Nine impenetrable particles of unequal masses

Point particles of masses 1, 3, 4, 4, 4, 3, 4, 4 and 4 keep that order in a hard box of length 1. H = −Σ(1/mᵢ)∂ᵢ², and ψ vanishes at every contact, so this is a billiard in a 9-simplex. Bound its ground energy E, in units of π².

Bounds are rounded outwards (lower ones down, upper ones up). Percentages come from the printed bounds.

Equal masses m are free fermions with E = 285/m, and adding mass lowers E, so 285/4 ≤ E ≤ 285.

Let s₀, …, s₉ be the gaps. Their product φ is positive, and its local energy Hφ/φ, whose minimum is a lower bound (Barta), is 2/(s₀s₁) + 2/(3s₁s₂) + 1/(2s₂s₃) + 1/(2s₃s₄) + 1/(2s₄s₅) + 2/(3s₅s₆) + 1/(2s₆s₇) + 1/(2s₇s₈) + 1/(2s₈s₉). Apply AM–GM with the weights (8, 3, 4, 4, 3, 4, 3, 3, 5)/37. The resulting monomial is least at s = (8, 11, 7, 8, 7, 7, 7, 6, 8, 5)/74, so π²E ≥ 8×37³/(5⁵·6⁶·7²⁸·8³²·9³·11¹¹·12¹³·16⁸·20⁵)^(1/37), or E ≥ 58.86.

Dropping the kinetic energy of every (k + 1)-th particle turns it into a wall that may stand anywhere. A block between walls costs e/length², and by Hölder the blocks together cost at least (Σ∛e)³. Unequal blocks are triangles and tetrahedra, certified by finite elements. Their e and all cube roots are rounded down.

k | frozen particles | blocks' masses and e | cost
1 | 1, 3, 5, 7, 9 | (3) 1/3; (4) 1/4; (3) 1/3; (4) 1/4 | (0.693 + 0.629 + 0.693 + 0.629)³ ≥ 18.48
1 | 2, 4, 6, 8 | (1) 1; (4) 1/4; (4) 1/4; (4) 1/4; (4) 1/4 | (1 + 0.629 + 0.629 + 0.629 + 0.629)³ ≥ 43.46
2 | 1, 4, 7 | (3, 4) 1.450; (4, 3) 1.450; (4, 4) 5/4 | (1.131 + 1.131 + 1.077)³ ≥ 37.22
2 | 2, 5, 8 | (1) 1; (4, 4) 5/4; (3, 4) 1.450; (4) 1/4 | (1 + 1.077 + 1.131 + 0.629)³ ≥ 56.49
2 | 3, 6, 9 | (1, 3) 3.111; (4, 4) 5/4; (4, 4) 5/4 | (1.459 + 1.077 + 1.077)³ ≥ 47.16
3 | 1, 5, 9 | (3, 4, 4) 3.888; (3, 4, 4) 3.888 | (1.572 + 1.572)³ ≥ 31.07
3 | 2, 6 | (1) 1; (4, 4, 4) 7/2; (4, 4, 4) 7/2 | (1 + 1.518 + 1.518)³ ≥ 65.74
3 | 3, 7 | (1, 3) 3.111; (4, 4, 3) 3.888; (4, 4) 5/4 | (1.459 + 1.572 + 1.077)³ ≥ 69.32
3 | 4, 8 | (1, 3, 4) 6.752; (4, 3, 4) 3.835; (4) 1/4 | (1.890 + 1.565 + 0.629)³ ≥ 68.11

Each particle moves in k of its k + 1 rows, so E ≥ 18.48 + 43.46 ≥ 61.94, E ≥ (37.22 + 56.49 + 47.16)/2 ≥ 70.43 and E ≥ (31.07 + 65.74 + 69.32 + 68.11)/3 ≥ 78.08. From above, try Πsᵃ, with a power a for each gap.

gap | adjacent Σ1/m | a | Σ(1/m)/(2a − 1) | mean s
s₀ | 1 | 3/2 | 1/2 | 4/36 = 0.111
s₁ | 1 + 1/3 = 4/3 | 7/4 | 8/15 | 4.5/36 = 0.125
s₂ | 1/3 + 1/4 = 7/12 | 5/4 | 7/18 | 3.5/36 = 0.097
s₃ | 1/4 + 1/4 = 1/2 | 5/4 | 1/3 | 3.5/36 = 0.097
s₄ | 1/4 + 1/4 = 1/2 | 5/4 | 1/3 | 3.5/36 = 0.097
s₅ | 1/4 + 1/3 = 7/12 | 5/4 | 7/18 | 3.5/36 = 0.097
s₆ | 1/3 + 1/4 = 7/12 | 5/4 | 7/18 | 3.5/36 = 0.097
s₇ | 1/4 + 1/4 = 1/2 | 5/4 | 1/3 | 3.5/36 = 0.097
s₈ | 1/4 + 1/4 = 1/2 | 5/4 | 1/3 | 3.5/36 = 0.097
s₉ | 1/4 | 1 | 1/4 | 3/36 = 0.083

With Σ(2a + 1) = 36 and the fourth column's sum, Dirichlet's integral gives π²E ≤ 35×34×(227/60)/4. A polynomial factor improves on it:

degree | terms | E ≤ | excess over 78.08 | time
0 | 1 | 114.1 | 46% | 10 ms
1 | 10 | 113.1 | 45% | 10 ms
2 | 55 | 103.2 | 32% | 20 ms
3 | 220 | 101.1 | 29% | 0.1 s

So 78.08 ≤ E ≤ 101.1, where the lower bound is that of k = 3. The last trial state has the mean gaps (0.117, 0.131, 0.100, 0.095, 0.095, 0.099, 0.099, 0.094, 0.094, 0.076).